Valence bonds for a Heisenberg magnet on a square pyramid

Site i has spin sᵢ and spin vector Sᵢ (ħ = 1). Enclose the lowest level E₀ of total spin 1/2, for
  (a) H = 2S₁·S₂ + 2S₁·S₄ + S₁·S₅ + 2S₂·S₃ + S₂·S₅ + 2S₃·S₄ + S₃·S₅ + S₄·S₅, with all spins 1/2
  (b) H = S₁·S₂ + S₁·S₄ + S₁·S₅ + S₂·S₃ + S₂·S₅ + S₃·S₄ + S₃·S₅ + S₄·S₅, with all spins 1/2
  (c) H = 3S₁·S₂ + 3S₁·S₄ + 2S₁·S₅ + 3S₂·S₃ + 2S₂·S₅ + 3S₃·S₄ + 2S₃·S₅ + 2S₄·S₅, with all spins 1/2
  (d) H = S₁·S₂ + S₁·S₄ + 2S₁·S₅ + S₂·S₃ + 2S₂·S₅ + S₃·S₄ + 2S₃·S₅ + 2S₄·S₅, with all spins 1/2

(a) Let (i j) be the singlet ↑ᵢ↓ⱼ − ↓ᵢ↑ⱼ, and let the unpaired spin point up. A basis is a = (1 2)(3 4), b = (2 3)(4 5), c = (1 2)(4 5), d = (1 4)(2 3), e = (2 5)(3 4). The operator Tᵢⱼ = ½ − 2Sᵢ·Sⱼ is 1 minus the swap, and crossed bonds reduce by (1 3)(2 4) = (1 2)(3 4) + (1 4)(2 3) and (1 3)↑₂ = (1 2)↑₃ + (2 3)↑₁. It turns a, b, c, d, e into
  T₁₂: 2a, −c, 2c, −a, −a
  T₁₄: −d, −d, a + b + c + d + e, 2d, a + b + c + d + e
  T₁₅: a + e, b + d, −a − b − d − e, b + d, a + e
  T₂₃: −d, 2b, −b, 2d, −b
  T₂₅: −e, −e, a + b + c + d + e, a + b + c + d + e, 2e
  T₃₄: 2a, −e, −a, −a, 2e
  T₃₅: a + c, b + e, a + c, −a − b − c − e, b + e
  T₄₅: −c, 2b, 2c, −b, −b
Here H = 3 + K/2 with K = −2T₁₂ − 2T₁₄ − T₁₅ − 2T₂₃ − T₂₅ − 2T₃₄ − T₃₅ − T₄₅, and
  Ka = −10a + 4d
  Kb = −8b + 2c + d + 2e
  Kc = −a − 10c − 2d − 2e
  Kd = 4a − 10d
  Ke = −a − 2c − 2d − 10e

The characteristic polynomial is x⁵ + 48x⁴ + 900x³ + 8240x² + 36864x + 64512 = (x + 6)(x + 8)²(x + 12)(x + 14). The lowest root is −14. Hence E₀ = −4. The best single pairing, (1 4)(2 3), has −3, so resonance supplies about 25% of E₀. An eigenvector is −a + d.

(b) Here H = 2 + K/2 with K = −T₁₂ − T₁₄ − T₁₅ − T₂₃ − T₂₅ − T₃₄ − T₃₅ − T₄₅, and
  Ka = −6a + 2d
  Kb = −6b + c + e
  Kc = −a − 7c − d − e
  Kd = 2a − 6d
  Ke = −a − c − d − 7e

The characteristic polynomial is x⁵ + 32x⁴ + 404x³ + 2512x² + 7680x + 9216 = (x + 4)(x + 6)²(x + 8)². The lowest root is −8. Hence E₀ = −2. The best single pairing, (1 5)(3 4), has −3/2, so resonance supplies about 25% of E₀. An eigenvector is −a + d.

(c) Here H = 5 + K/2 with K = −3T₁₂ − 3T₁₄ − 2T₁₅ − 3T₂₃ − 2T₂₅ − 3T₃₄ − 2T₃₅ − 2T₄₅, and
  Ka = −16a + 6d
  Kb = −14b + 3c + d + 3e
  Kc = −2a − 17c − 3d − 3e
  Kd = 6a − 16d
  Ke = −2a − 3c − 3d − 17e

The characteristic polynomial is x⁵ + 80x⁴ + 2512x³ + 38672x² + 291760x + 862400 = (x + 10)(x + 14)²(x + 20)(x + 22). The lowest root is −22. Hence E₀ = −6. The best single pairing, (1 4)(2 3), has −9/2, so resonance supplies about 25% of E₀. An eigenvector is −a + d.

(d) Here H = 3 + K/2 with K = −T₁₂ − T₁₄ − 2T₁₅ − T₂₃ − 2T₂₅ − T₃₄ − 2T₃₅ − 2T₄₅, and
  Ka = −8a + 2d
  Kb = −10b + c − d + e
  Kc = −2a − 11c − d − e
  Kd = 2a − 8d
  Ke = −2a − c − d − 11e

The characteristic polynomial is x⁵ + 48x⁴ + 912x³ + 8560x² + 39600x + 72000 = (x + 6)(x + 10)³(x + 12). The lowest root is −12. Hence E₀ = −3. The best single pairing, (1 2)(4 5), has −9/4, so resonance supplies about 25% of E₀. An eigenvector is a + c + e.